The saturation field of a Heisenberg magnet on an infinite decorated chain of three sites per cell

Site i has spin sᵢ and spin vector Sᵢ (ħ = 1). H is the sum of h over all shifts of the site numbers by multiples of 3. When −BΣᵢ Sᵢᶻ is added, the fully polarized state is a ground state exactly when B ≥ B*. Enclose B* for
  (a) h = 2S₁·S₂ + 2S₁·S₅ + 3S₂·S₃ + 2S₂·S₅ + 2S₃·S₄ + S₃·S₆, with all spins 1/2
  (b) h = 2S₁·S₂ + S₁·S₅ + S₂·S₃ + S₂·S₅ + 2S₃·S₄ + 2S₃·S₆, with all spins 1/2
  (c) h = 2S₁·S₂ + 3S₁·S₅ + 3S₂·S₃ + 2S₂·S₅ + 2S₃·S₄ + 4S₃·S₆, with spin 1/2 on site 1; 1 on sites 2 and 3
  (d) h = 2S₁·S₂ + 2S₁·S₅ + 2S₂·S₃ + 2S₂·S₅ + 2S₃·S₄ + S₃·S₆, with spin 3/2 on site 1; 1 on site 2; 2 on site 3

Bounds are rounded outwards (lower ones down, upper ones up). Percentages come from the rounded numbers as printed.

(a) Put nᵢ = sᵢ − Sᵢᶻ ≥ 0 and let J be the couplings. Counted from the polarized state, the energy is Σ Jnᵢnⱼ + Σ (B − Σⱼ Jsⱼ)nᵢ plus the transverse exchange. With |A|² = A†A, that exchange is the cross part of W/2, where
  W = (15/14)|S₂⁺ + 2S₃⁺|² + (2/7)|S₂⁺ + 3S₃⁺|² + (1/2)|S₃⁺ + 4S₄⁺|² + |S₃⁺ + S₆⁺|² + 2|S₁⁺ + S₂⁺ + S₅⁺|² + translates.
The rest of W is Σ κᵢSᵢ⁻Sᵢ⁺, and Sᵢ⁻Sᵢ⁺ = nᵢ(2sᵢ + 1 − nᵢ) ≤ 2sᵢnᵢ. Both W and Σ Jnᵢnⱼ are nonnegative and can be dropped. So no number of flips lowers the energy once B ≥ Σⱼ Jsⱼ + κᵢsᵢ at every site:
site | Σⱼ Jsⱼ | κᵢ | field
1 | 3 | 8 + 2 = 10 | 8
2 | 11/2 | 15/14 + 2/7 + 2 + 2 = 75/14 | 229/28
3 | 7/2 | 30/7 + 18/7 + 1/2 + 1 + 1 = 131/14 | 229/28
So B* ≤ 229/28.

One magnon, made by Σ uᵢSᵢ⁻, lowers the energy if B < Σ Jsᵢsⱼ(uᵢ − uⱼ)²/Σ sᵢuᵢ². With u = (−1, 7, −3), changing sign from cell to cell,
  B* ≥ [(1/2)·8² + (3/4)·6² + (3/4)·10² + (1/2)·14² + (1/2)·4²]/[(1/2)·1² + (1/2)·7² + (1/2)·3²] = 480/59 ≥ 8.1355.

Hence 8.1355 ≤ B* ≤ 8.1786, a gap of 0.53% of the lower bound.

(b) Now
  W = (2/15)|3S₂⁺ + S₃⁺|² + (3/20)|4S₂⁺ + S₃⁺|² + (9/20)|S₃⁺ + 2S₄⁺|² + (11/30)|S₃⁺ + 3S₄⁺|² + 2|S₃⁺ + S₆⁺|² + (1/2)|2S₁⁺ + 2S₂⁺ + S₅⁺|² + translates.
It is enough that B reach these fields:
site | Σⱼ Jsⱼ | κᵢ | field
1 | 5/2 | 9/5 + 33/10 + 2 = 71/10 | 121/20
2 | 3 | 6/5 + 12/5 + 2 + 1/2 = 61/10 | 121/20
3 | 7/2 | 2/15 + 3/20 + 9/20 + 11/30 + 2 + 2 = 51/10 | 121/20
So B* ≤ 121/20.

With u = (1, −1, 3), changing sign from cell to cell,
  B* ≥ [(3/4)·2² + (3/4)·4² + (1/2)·6²]/[1² + (1/2)·3²] = 6.

Hence 6 ≤ B* ≤ 6.05, a gap of 0.83% of the lower bound.

(c) Now
  W = (1/4)|4S₁⁺ + S₅⁺|² + (15/28)|2S₂⁺ + S₃⁺|² + (9/14)|3S₂⁺ + S₃⁺|² + (1/2)|S₃⁺ + 4S₄⁺|² + 4|S₃⁺ + S₆⁺|² + 2|S₁⁺ + S₂⁺ + S₅⁺|² + translates.
It is enough that B reach these fields:
site | Σⱼ Jsⱼ | κᵢ | field
1 | 7 | 4 + 8 + 2 = 14 | 14
2 | 19/2 | 1/4 + 15/7 + 81/14 + 2 + 2 = 341/28 | 607/28
3 | 12 | 15/28 + 9/14 + 1/2 + 4 + 4 = 271/28 | 607/28
So B* ≤ 607/28.

With u = (1, −3, 8), changing sign from cell to cell,
  B* ≥ [4² + (3/2)·2² + 3·11² + 2·6² + 9² + 4·16²]/[(1/2)·1² + 3² + 8²] = 3124/147 ≥ 21.2517.

Hence 21.2517 ≤ B* ≤ 21.6786, a gap of 2.0% of the lower bound.

(d) Now
  W = (2/7)|S₂⁺ + S₃⁺|² + (1/7)|3S₂⁺ + 4S₃⁺|² + (1/7)|S₃⁺ + 2S₄⁺|² + (4/7)|S₃⁺ + 3S₄⁺|² + |S₃⁺ + S₆⁺|² + 2|S₁⁺ + S₂⁺ + S₅⁺|² + translates.
It is enough that B reach these fields:
site | Σⱼ Jsⱼ | κᵢ | field
1 | 8 | 4/7 + 36/7 + 2 = 54/7 | 137/7
2 | 14 | 2/7 + 9/7 + 2 + 2 = 39/7 | 137/7
3 | 9 | 2/7 + 16/7 + 1/7 + 4/7 + 1 + 1 = 37/7 | 137/7
So B* ≤ 137/7.

With u = (−1, 8, −3), changing sign from cell to cell,
  B* ≥ [3·9² + 3·7² + 4·11² + 2·16² + 6·4² + 4·6²]/[(3/2)·1² + 8² + 2·3²] = 3252/167 ≥ 19.4730.

Hence 19.4730 ≤ B* ≤ 19.5715, a gap of 0.51% of the lower bound.